Conditions for an energy difference from 2-RDM bounds: 7 electrons in 7 orbitals of CH₂=CHCH₂···H···F with H1 2.38 Å from C2 and 0.94 Å from F

The reacting complex CH₂=CHCH₂···H···F, with H1 2.38 Å from C2 and 0.94 Å from F, in a straight line. Bond lengths in Å: C2–C3 1.49; C3–C4 1.32. We keep 7 electrons in 7 localized ROHF/6-31G* orbitals of the doublet, and freeze the other 26. Filled in the mean field: 1 = σ(H1–F), 2 = σ(C2–C3), 3 = π(C3–C4). Half filled: 4 = sp(C2). Empty: 5 = π*(C3–C4), 6 = σ*(H1–F), 7 = σ*(C2–C3).

H = Σ h_pq E_pq + ½ Σ (pq|rs)(E_pq E_rs − δ_qr E_ps), where E_pq = a_p†a_q + b_p†b_q, and a and b annihilate up and down electrons. Our bounds are for this finite model, defined by these rounded integrals, with h_pq = h_qp, (pq|rs) = (qp|rs) = (rs|pq) and all others zero. Repulsion integrals under 12 were replaced by their mean field. All energies are in millihartree.
h11 = −2855, h22 = −2988, h33 = −2104, h44 = −2209, h55 = −1816, h66 = −1687, h77 = −1981, h12 = −3, h13 = −8, h14 = 29, h16 = 70, h23 = −3, h24 = −7, h27 = 30, h34 = −137, h35 = −269, h36 = 25, h45 = 65, h46 = 37, h47 = −67, h56 = 17, h57 = 1, h67 = 15
(11|11) = 936, (11|22) = 169, (11|33) = 133, (11|44) = 216, (11|55) = 133, (11|66) = 721, (11|77) = 167, (22|22) = 716, (22|33) = 378, (22|44) = 442, (22|55) = 401, (22|66) = 200, (22|77) = 645, (33|33) = 442, (33|44) = 266, (33|55) = 455, (33|66) = 148, (33|77) = 379, (44|44) = 529, (44|55) = 271, (44|66) = 258, (44|77) = 442, (55|55) = 496, (55|66) = 148, (55|77) = 407, (66|66) = 660, (66|77) = 197, (77|77) = 637
(16|16) = 183, (23|23) = 21, (24|24) = 31, (25|25) = 20, (27|27) = 149, (34|34) = 30, (35|35) = 125, (37|37) = 13, (45|45) = 24, (46|46) = 19, (47|47) = 27, (57|57) = 22
(11|14) = −40, (11|16) = −136, (11|24) = 13, (11|27) = 13, (11|34) = 19, (11|35) = 13, (11|45) = −16, (11|46) = 60, (22|16) = 19, (22|24) = −15, (22|34) = 43, (22|35) = 104, (22|36) = −12, (22|45) = −30, (22|46) = −48, (22|47) = 26, (33|24) = −17, (33|27) = −67, (33|34) = −37, (33|35) = 16, (33|45) = 26, (33|46) = −19, (33|47) = 18, (44|14) = 12, (44|16) = 29, (44|24) = 30, (44|27) = 88, (44|34) = 64, (44|35) = 25, (44|45) = −57, (44|46) = −51, (55|24) = −18, (55|27) = −83, (55|34) = −39, (55|35) = 19, (55|45) = 29, (55|46) = −20, (55|47) = 21, (66|14) = −18, (66|16) = −19, (66|24) = 17, (66|27) = 20, (66|34) = 26, (66|35) = 15, (66|45) = −22, (66|46) = 49, (77|16) = 18, (77|24) = −17, (77|34) = 38, (77|35) = 103, (77|36) = −12, (77|45) = −34, (77|46) = −49, (77|47) = 15
(14|16) = 22, (23|24) = 15, (23|25) = 17, (23|57) = −19, (24|27) = 20, (24|47) = 18, (25|37) = −14, (25|57) = −19, (27|34) = 30, (27|35) = −43, (27|45) = −22, (27|46) = −17, (27|47) = −18, (34|35) = 24, (34|45) = −23, (35|45) = −29, (37|57) = 14

Let Δ be the energy of the lowest quartet with 7 electrons less that of the lowest doublet with 7, which is a spin gap within these orbitals. The difference of two lower bounds only estimates Δ. A rigorous window takes each lower bound against the other state's upper bound, so its width is the sum of the two gaps. Which conditions narrow it? The variational 2-RDM (two-electron reduced density matrix) lower bound, or bootstrap, is a semidefinite program. Its unknowns are the one- and two-body moments (expectation values), and it minimizes ⟨H⟩ under conditions that the true state meets. The moments that it finds, the minimizer, need not be those of any state. They can be taken real, and averaged over spin rotations. For an open shell, averaging over rotations makes the program smaller but the bound weaker. We start with the sum rules ⟨N⟩ = 7, ⟨E_pq N⟩ = 7⟨E_pq⟩ and ⟨S²⟩ = ¾ for the doublet, or ⟨N⟩ = 7, ⟨E_pq N⟩ = 7⟨E_pq⟩ and ⟨S²⟩ = 15/4 for the quartet, and with ⟨O†O⟩ ≥ 0 for every O that removes two electrons (the P condition), adds two (Q) or moves one (G). At each step we try further conditions, going on to larger ones, up to a limit, if none gains much. We shortlist them by their results, and from that list keep for both states the cheapest that narrows the window at least two thirds as much as the best. Where a cost differs between the states we give the larger.

For orbital 1, say, α1 = a1†a1, β1 = b1†b1, α1′ = 1 − α1, n1 = E11, m1 = 2 − n1, q1 = n1 − 1, S1 is its spin, and z1, s1 and d1 project on zero, single and double occupation. Numbers are computed in floating point unless they are called proved. Proved bounds are rounded outwards. Unproved energies and gains can be off by 1 in their last digit, as we round them so that they add up. Working uses the printed numbers, an expectation value given without working uses the unrounded moments, and a 0 may be a small number rounded.

The upper bounds come from trial states. Their main configurations are given as the number of electrons in each orbital, with their weights rounded down.
With 7 electrons, the lowest doublet eigenvector is at −11604.595, with 2221000 93.2%, 2201200 2.6%, 2211100 1.4%, 0221020 0.59%, 2021002 0.51%, 2212000 0.30%.
With 7 electrons, the lowest quartet eigenvector is at −11369.706, with 2211100 98.2%, 0211120 0.62%, 2011102 0.58%, 2121001 0.15%, 2111101 0.11%, 2211010 0.09%.
They put Δ at 234.889.

Step 1. P, Q and G leave gaps of 7.028 and 11.050. So the difference of the two lower bounds has an error of −4.022, and the window on Δ has width 18.078.

We look at the doublet. We show a few of the moments, rounded, in units of 10⁻⁴. We mostly pick ones that differ a lot from the trial state's, or that a test below depends on.
moment | meaning | trial state | minimizer
d7 | σ*(C2–C3) doubly occupied | 57 | 89
m1n7 | holes in σ(H1–F) times electrons in σ*(C2–C3) | 2 | 133
m3n6 | holes in π(C3–C4) times electrons in σ*(H1–F) | 11 | 163
n5n6 | electrons in π*(C3–C4) times electrons in σ*(H1–F) | 11 | 161
S3·S7 | spin correlation of π(C3–C4) and σ*(C2–C3) | 4 | 24
E72 | an electron from σ(C2–C3) to σ*(C2–C3) | −47 | −70
E72E53 | electrons from σ(C2–C3) to σ*(C2–C3) and from π(C3–C4) to π*(C3–C4) | 722 | 1002
Against the trial state, the minimizer changes the terms of H that move no electrons by +10.18. Among the others, it saves most on moving two electrons from σ(C2–C3) and π(C3–C4) to π*(C3–C4) and σ*(C2–C3) (−2.82), then an electron from σ(C2–C3) to σ*(C2–C3) (−2.72), then a pair from π(C3–C4) to π*(C3–C4) (−2.07).

To find the numbered tests, we scan thousands of simple inequalities at the minimizer, and pick a few that it breaks, favouring short ones with a large estimated gain.

(1) W = S2·S7 − S3·S7 vanishes unless σ*(C2–C3) has an unpaired electron. If only orbital 2 has one too, W ≥ −¾, and if only 3 has, W ≥ −¼. If both have, W is 0 in the quartet and ±½√3 in the doublets. So, rounding down, W ≥ −⅞ s7.
⟨⅞ s7 + S2·S7 − S3·S7⟩ = ⅞(44) + (−34) − 24 = −19.5, which is impossible. The trial state gives 22.5.

We look at the quartet.
moment | meaning | trial state | minimizer
s3 | π(C3–C4) singly occupied | 9981 | 9543
s5 | π*(C3–C4) singly occupied | 9972 | 9528
z1 | σ(H1–F) empty | 65 | 105
S3·S6 | spin correlation of π(C3–C4) and σ*(H1–F) | 3 | 55
E72² | a pair from σ(C2–C3) to σ*(C2–C3) | −1523 | −2175
Against the trial state, the minimizer changes the terms of H that move no electrons by +13.89. Among the others, it saves most on moving a pair from σ(C2–C3) to σ*(C2–C3) (−9.72), then a pair from σ(H1–F) to σ*(H1–F) (−7.76).

(2) The spin of π(C3–C4) can couple to σ*(H1–F) only while that holds one electron, and S3·S6 is −¾ in a singlet and ¼ in a triplet. So S3·S6 ≤ ¼ s6.
⟨¼ s6 − S3·S6⟩ = ¼(20) − 55 = −50, which is impossible. The trial state gives 0.2.

(3) X = β1′ + β3 − α1′ takes integer values, so X(X − 1) ≥ 0.
⟨½X(X − 1)⟩ = ⟨α1′ − α1′β1′ − α1′β3 + β1′β3⟩ = 106 − 105 − 71 + 36 = −34, which is impossible. The trial state gives 0.8.

Erdahl's T1 condition is ⟨O†O + OO†⟩ ≥ 0 for any sum O of products of three annihilators. The three-body terms cancel. Braces limit O to some orbitals. Three sets in braces give the orbitals for each of O's three factors. We can ask that a few orbitals have a positive reduced density matrix, with only the electron numbers and spins that the other orbitals can complete. Its higher moments are new unknowns, shared with any other condition on those orbitals.
A condition's cost is its number of Lagrange multipliers: one for an equation or inequality, and r(r + 1)/2 for each spin block with r rows, which makes 3724 for P, Q and G. Its gain is the rise in the bound when we add it and solve again.
To search for good orbitals for a type of condition, we estimate the gains of many choices for one state, solve with up to three of the most promising, and list the best for that state. Other candidates may just take the orbitals of a numbered test. In all we solve with 13 conditions, and list 7.
condition | cost | doublet's gain | quartet's gain | error | width
density matrix of {3,6} | 15 | 0.005 | 0.771 | −3.256 | 17.302
(2) for every choice of orbitals | 42 | 0.153 | 7.234 | +3.059 | 10.691
(3) for every choice of orbitals | 42 | 0.060 | 2.482 | −1.600 | 15.536
density matrix of {2,4,7} | 105 | 1.457 | 2.449 | −3.030 | 14.172
(1) for every choice of orbitals | 210 | 0.216 | 1.561 | −2.677 | 16.301
T1 on {2,3,5,7} | 220 | 1.636 | 4.415 | −1.243 | 12.027
T1 on {6,7}{1,2,7}{3,4,5} | 681 | 1.412 | 8.338 | +2.904 | 8.328
We keep (2) for every choice of orbitals, and the gaps become 6.875 and 3.816.

Step 2. The doublet has the larger gap.
moment | meaning | trial state | minimizer
m2n7 | holes in σ(C2–C3) times electrons in σ*(C2–C3) | 276 | 392
m3n6 | holes in π(C3–C4) times electrons in σ*(H1–F) | 11 | 163
n5n6 | electrons in π*(C3–C4) times electrons in σ*(H1–F) | 11 | 162
E72 | an electron from σ(C2–C3) to σ*(C2–C3) | −47 | −74
E42E74 | electrons from σ(C2–C3) to sp(C2) and from sp(C2) to σ*(C2–C3) | −380 | −755

T2 is like T1, but for products of a creator followed by two annihilators. The negative eigenvalues of the whole T1 matrix, over spin orbitals, add up to −1619 in those units, with most weight on products of the orbitals 345 (15%), 146 (7%), 247 (7%) and 235 (7%). Those of T2 add up to −6753, led by 3†34 (5%), 4†35 (4%), 5†45 (4%) and 5†35 (4%).

(4) This tests the amplitude for moving an electron from σ(C2–C3) to σ*(C2–C3) with the T2 operators u = a4†a2a7, v = b4†a2b2 and w = b4†a7b7, writing (u,v) for ⟨u†v + vu†⟩.
(u,u) = ⟨α2α4′α7 + α2′α4α7′⟩ = ⟨α7 + α2′α4 − α2′α7 − α4α7⟩ = 111 + 55 − 110 − 56 = 0
(v,v) = ⟨α2β2β4′ + α2′β2′β4⟩ = ⟨1 − α2′ − β2′ − β4 + α2′β2′ + α2′β4 + β2′β4⟩ = 10000 − 111 − 111 − 5028 + 85 + 58 + 55 = 4948
(w,w) = ⟨β4′α7β7 + β4α7′β7′⟩ = ⟨β4 − β4α7 − β4β7 + α7β7⟩ = 5028 − 56 − 56 + 87 = 5003
(u,v) = ⟨a7†b4†b2a4⟩ = −278
(u,w) = ⟨−a4†b7†b4a2⟩ = 278
(v,w) = ⟨a7†b7†b2a2⟩ = −786
For O = 20u + v − w, (O,O) = 400(0) + 4948 + 5003 + 40(−278) − 40(278) − 2(−786) = −10717, which is impossible. The trial state gives 5014.

(5) This tests the amplitude for moving an electron from σ(C2–C3) to σ*(C2–C3) with the T1 operators u = a2b4a7, v = a2b2a4 and w = a4a7b7.
(u,u) = ⟨α2β4α7 + α2′β4′α7′⟩ = ⟨α2′ − α2′β4 − α2′α7 + β4α7⟩ = 111 − 58 − 110 + 56 = −1, which is already impossible
(v,v) = ⟨α2β2α4 + α2′β2′α4′⟩ = ⟨α4 + α2′β2′ − α2′α4 − β2′α4⟩ = 5028 + 85 − 55 − 58 = 5000
(w,w) = ⟨α4α7β7 + α4′α7′β7′⟩ = ⟨1 − α4 − α7 − β7 + α4α7 + α4β7 + α7β7⟩ = 10000 − 5028 − 111 − 111 + 56 + 56 + 87 = 4949
(u,v) = ⟨a7†b4†b2a4⟩ = −278
(u,w) = ⟨−a4†b7†b4a2⟩ = 278
(v,w) = ⟨a7†b7†b2a2⟩ = −786
For O = 20u + v − w, (O,O) = 400(−1) + 5000 + 4949 + 40(−278) − 40(278) − 2(−786) = −11119, which is impossible. The trial state gives 4134.

T2′ extends T2 by letting each of its two squares add its own single annihilators, on any of the same orbitals, to O. Doublet or quartet limits O to that spin.
We solve with 16 conditions, and list 8.
condition | cost | doublet's gain | quartet's gain | error | width
(4) with any coefficients | 6 | 0.413 | 0.006 | +2.652 | 10.272
T1 on {4}{2,7}{2,7} | 11 | 0.693 | 0.453 | +2.819 | 9.545
density matrix of {2,4,7} | 105 | 1.395 | 0.680 | +2.344 | 8.616
T2′ on {4}†{2,7}{2,3,7} | 142 | 0.548 | 0.470 | +2.981 | 9.673
quartet T2 on {2,3,5,7}†{2,7}{3,5,7} | 210 | 1.235 | 0.000 | +1.824 | 9.456
T1 on {2,4,5,7} | 220 | 1.252 | 1.061 | +2.868 | 8.378
T2′ on {2,4,7} | 606 | 1.328 | 0.580 | +2.311 | 8.783
T1 on {2,3,7}{4,5,7}{2,3,4,5} | 721 | 4.248 | 2.267 | +1.078 | 4.176
We keep T1 on {2,3,7}{4,5,7}{2,3,4,5}, and the gaps become 2.627 and 1.549.

Step 3. The doublet has the larger gap. The unit is now 10⁻⁵.
moment | meaning | trial state | minimizer
m1n5 | holes in σ(H1–F) times electrons in π*(C3–C4) | 106 | 1525
m1n6 | holes in σ(H1–F) times electrons in σ*(H1–F) | 2587 | 2745
n5n6 | electrons in π*(C3–C4) times electrons in σ*(H1–F) | 107 | 1622
q4n6 | excess electrons in sp(C2) times electrons in σ*(H1–F) | 3 | −173
E53² | a pair from π(C3–C4) to π*(C3–C4) | −31985 | −32805

(6) X = β4 + α6 − α1′ takes integer values, so X(X − 1) ≥ 0.
⟨½X(X − 1)⟩ = ⟨α1′ − α1′β4 − α1′α6 + β4α6⟩ = 698 − 332 − 690 + 308 = −16, which is impossible. The trial state gives 0.6.

(7) This tests the amplitude for moving an electron from sp(C2) to σ*(H1–F) with the T1 operators u = a1b4a6 and v = a1a6b6.
(u,u) = ⟨α1β4α6 + α1′β4′α6′⟩ = ⟨α1′ − α1′β4 − α1′α6 + β4α6⟩ = 698 − 332 − 690 + 308 = −16, which is already impossible
(v,v) = ⟨α1α6β6 + α1′α6′β6′⟩ = ⟨α1′ − α1′α6 − α1′β6 + α6β6⟩ = 698 − 690 − 682 + 680 = 6
(u,v) = ⟨b6†b4α1′ − b6†b4α6⟩ = 50 − 22 = 28
For O = u − v, (O,O) = −16 + 6 − 2(28) = −66, which is impossible. The trial state gives 1.

We solve with 23 conditions, and list 10.
condition | cost | doublet's gain | quartet's gain | error | width
(7) alone | 1 | 0.048 | 0.000 | +1.030 | 4.128
T2′ on {1,4} | 81 | 0.034 | 0.018 | +1.062 | 4.124
density matrix of {3,4,5} | 105 | 0.567 | 0.008 | +0.519 | 3.601
density matrix of {1,4,6} | 105 | 0.127 | 0.097 | +1.048 | 3.952
quartet T2 on {4,5,6}†{1,5,6}{4,5,6} | 171 | 0.058 | 0.000 | +1.020 | 4.118
T1 on {3,4,5,6} | 220 | 0.673 | 0.033 | +0.438 | 3.470
T2′ on {2,5,6} | 606 | 0.003 | 0.148 | +1.223 | 4.025
T1 on {2,3,4,5,6} | 875 | 0.761 | 0.075 | +0.392 | 3.340
density matrix of {2,3,4,5} | 943 | 0.759 | 0.047 | +0.366 | 3.370
quartet T2 on {1,3,4,5,6,7}†{1,4,5,6}{3,4,5,6} | 1830 | 0.217 | 0.018 | +0.879 | 3.941
We keep the density matrix of {3,4,5}, and the gaps become 2.060 and 1.541.

Step 4. The doublet has the larger gap. The unit is now 10⁻⁴.
moment | meaning | trial state | minimizer
m1n5 | holes in σ(H1–F) times electrons in π*(C3–C4) | 11 | 153
n5n6 | electrons in π*(C3–C4) times electrons in σ*(H1–F) | 11 | 164
q4n6 | excess electrons in sp(C2) times electrons in σ*(H1–F) | 0 | −19
E61² | a pair from σ(H1–F) to σ*(H1–F) | −1589 | −1633
E41n4 | an electron from σ(H1–F) to sp(C2), times electrons in sp(C2) | 9 | −28

(8) This tests the amplitude for moving an electron from σ(H1–F) to sp(C2) with the T1 operators u = a1b4a6, v = a4b4a6 and w = a1a4b4.
(u,u) = ⟨α1β4α6 + α1′β4′α6′⟩ = ⟨α1′ − α1′β4 − α1′α6 + β4α6⟩ = 70 − 32 − 69 + 30 = −1, which is already impossible
(v,v) = ⟨α4β4α6 + α4′β4′α6′⟩ = ⟨1 − α4 − β4 − α6 + α4β4 + α4α6 + β4α6⟩ = 10000 − 5019 − 5019 − 71 + 80 + 31 + 30 = 32
(w,w) = ⟨α1α4β4 + α1′α4′β4′⟩ = ⟨α1′ − α1′α4 − α1′β4 + α4β4⟩ = 70 − 32 − 32 + 80 = 86
(u,v) = ⟨−a4†a1 + a4†a1β4 + a4†a1α6⟩ = −6 + (−14) + 0 = −20
(u,w) = ⟨a6†a4α1′ − a6†a4β4⟩ = 5 − 17 = −12
(v,w) = ⟨−a6†a1 + a6†a1α4 + a6†a1β4⟩ = −83 + 48 + 33 = −2
For O = 5u + 2v + w, (O,O) = 25(−1) + 4(32) + 86 + 20(−20) + 10(−12) + 4(−2) = −339, which is impossible. The trial state gives 243.

(9) This tests the amplitude for moving an electron from σ(H1–F) to sp(C2) with the T2 operators u = b1†a1b4 and v = b1†a4b4.
(u,u) = ⟨α1β1′β4 + α1′β1β4′⟩ = ⟨α1′ − α1′β1′ − α1′β4 + β1′β4⟩ = 70 − 69 − 32 + 32 = 1
(v,v) = ⟨β1′α4β4 + β1α4′β4′⟩ = ⟨1 − β1′ − α4 − β4 + β1′α4 + β1′β4 + α4β4⟩ = 10000 − 70 − 5019 − 5019 + 32 + 32 + 80 = 36
(u,v) = ⟨−a4†a1 + a4†a1β1′ + a4†a1β4⟩ = −6 + (−1) + (−14) = −21
For O = 3u + v, (O,O) = 9(1) + 36 + 6(−21) = −81, which is impossible. The trial state gives 44.

We solve with 28 conditions, and list 11. From a long list like this one we also drop some at random, but never the best of all for that state.
condition | cost | doublet's gain | quartet's gain | error | width
T1 on {4}{1,4}{4,6} | 11 | 0.090 | 0.026 | +0.455 | 3.485
density matrix of {1,4} | 15 | 0.049 | 0.022 | +0.492 | 3.530
T1 on {1,4,6} | 37 | 0.118 | 0.044 | +0.445 | 3.439
T2 on {1,4} | 39 | 0.044 | 0.017 | +0.492 | 3.540
T1 on {1,3,4,5,6} | 875 | 0.389 | 0.289 | +0.419 | 2.923
density matrix of {2,3,5,7} | 943 | 0.267 | 0.433 | +0.685 | 2.901
T1 on {2,3,4,5,6,7} | 2695 | 0.523 | 0.365 | +0.361 | 2.713
quartet T2 on {1,2,3,4,5,6} | 4095 | 0.121 | 0.026 | +0.424 | 3.454
all of T1 | 6958 | 0.876 | 0.849 | +0.492 | 1.876
T2′ on {2,3,4,5,7} | 10455 | 0.831 | 0.486 | +0.174 | 2.284
T2′ on {1,2,3,4,5,6}†{4,5,6}{3,4,5,6,7} | 11355 | 0.527 | 0.374 | +0.366 | 2.700
We keep all of T1, and the gaps become 1.184 and 0.692.

For comparison, P, Q and G would leave 1.216 and 0.695 with all of T1 at a cost of 6958, or 0.205 and 0.220 with all of T2′ at a cost of 74781.

For the member of the multiplet with Sz = S, which S₊ annihilates, instead of the average over rotations, P, Q and G alone would cost 10675 and leave an energy gap of 2.739 for the doublet and 0.055 for the quartet.

For the conditions that we kept, the Lagrange multipliers write H as a constant plus terms with nonnegative expectation values (a sum-of-squares certificate, too long to print). Rounding them and the trial states, checking in exact arithmetic and rounding the result outwards proves −11605.780 ≤ E(doublet) ≤ −11604.595 and −11370.399 ≤ E(quartet) ≤ −11369.705.
So 234.196 ≤ Δ ≤ 236.075.